Ising chain of five spins with a mode that reaches two spins

With Pauli matrices X, Y, Z, and no cut-off on the quanta, whose energy is the unit,
H = h + a†a + gV(a + a†), g = 0.6,
h = X₁ + X₂ + X₃ + X₄ + X₅ − 0.25(Z₁Z₂ + Z₂Z₃ + Z₃Z₄ + Z₄Z₅),
V = Z₃ + Z₄.
Enclose the lowest energy E.

Bounds are rounded outwards (lower ones down, upper ones up). Gaps come from the printed numbers.

h has the lowest level −5.063. With |A|² = A†A, dropping |a + gV|² leaves h − 0.36V² ≥ −5.993, where
V² = 2 + 2Z₃Z₄.
The bound ignores the commutators
C = [h, V] = −2i(Y₃ + Y₄),
D = [V, C] = −4(X₃ + X₄),
C†C = 8 + 8Y₃Y₄.

Eigenstates have ⟨[H, Va]⟩ = ⟨(C − V)a − gV²⟩ = 0. Adding cg times this and its adjoint turns the square into |a + g(1 − c)V − gcC|², and leaves h − g²[(1 + c²)V² − c(1 − c)D + c²C†C]. Its lowest level, a lower bound on E for any c, is at least −5.731 at c = 0.15, −5.696 at 0.2, −5.687 at 0.25, −5.703 at 0.3 and −5.908 at 0.4 (near the best of eleven values tried, 20 ms in all). For c = 0.25 the operator is
h − 0.3825V² + 0.0675D − 0.0225C†C = −0.945 + X₁ + X₂ + X₅ + 0.73(X₃ + X₄) − 0.25(Z₁Z₂ + Z₂Z₃ + Z₄Z₅) − 0.18Y₃Y₄ − 1.015Z₃Z₄.

The adiabatic bound works with the coordinate q = (a + a†)/2 instead. The zero-point energy of an oscillator of frequency κ gives a†a ≥ (1 − κ²)q² − (1 − κ)/2, and what is left can be minimized at each q. The lowest level of h + 1.2qV is concave in q, so it lies above its chords, and its slope is at most 2.4 in size. At q = 0, ±0.2, …, ±1.4 it is at least −5.063, −5.137, −5.337, −5.624, −5.968, −6.347, −6.751, −7.17. With κ = 0.2 the worst piece is −4.327 − 2.02q + 0.96q² − 0.4, at q ≈ 1.052, so E ≥ −5.790. A finer and wider grid gives −5.788 at κ = 0.25, and a coherent state at q = 0.95 gives E ≤ −5.346.

Ritz gives −5.345 with 1 quantum, −5.450 with 2, −5.5150 with 4 and −5.522517 with 8. From below, E ≥ x if every 32×32 pivot Fₙ = h + n − x − (n + 1)g²VFₙ₊₁⁻¹V is positive, where a completed square shows Fₙ ≥ n/2 for large n. With that and Ritz at 20 quanta, E is in [−5.5225281, −5.5225280] (70 ms). Relative to the shift from h's level (≈ 0.460) the gaps are 102% (square), 36% (commutator) and 58% (adiabatic).

uncertified means | h | V² | D | C†C
lowest level at c = 0 | −4.95 | 2.88 | 7.12 | 4.58
at c = 0.25 | −4.90 | 3.02 | 6.81 | 4.16
Ritz state, with ⟨a†a⟩ ≈ 0.54 | −4.64 | 3.00 | 5.78 | 7.31

As g varies, with the lower bounds on the left:
g | square | commutator (c) | adiabatic (κ) | E | coherent state
0.15 | −5.114 | −5.094 (0.25) | −5.093 (0.94) | [−5.082, −5.081] | −5.062
0.3 | −5.274 | −5.192 (0.25) | −5.192 (0.75) | [−5.144, −5.143] | −5.062
0.45 | −5.558 | −5.377 (0.25) | −5.393 (0.45) | [−5.270, −5.269] | −5.064
0.6 | −5.993 | −5.687 (0.25) | −5.788 (0.25) | [−5.523, −5.522] | −5.346
0.9 | −7.414 | −6.991 (0.15) | −7.331 (0.1) | [−6.874, −6.873] | −6.849
1.2 | −9.656 | −9.373 (0.1) | −9.742 (0.05) | [−9.260, −9.259] | −9.251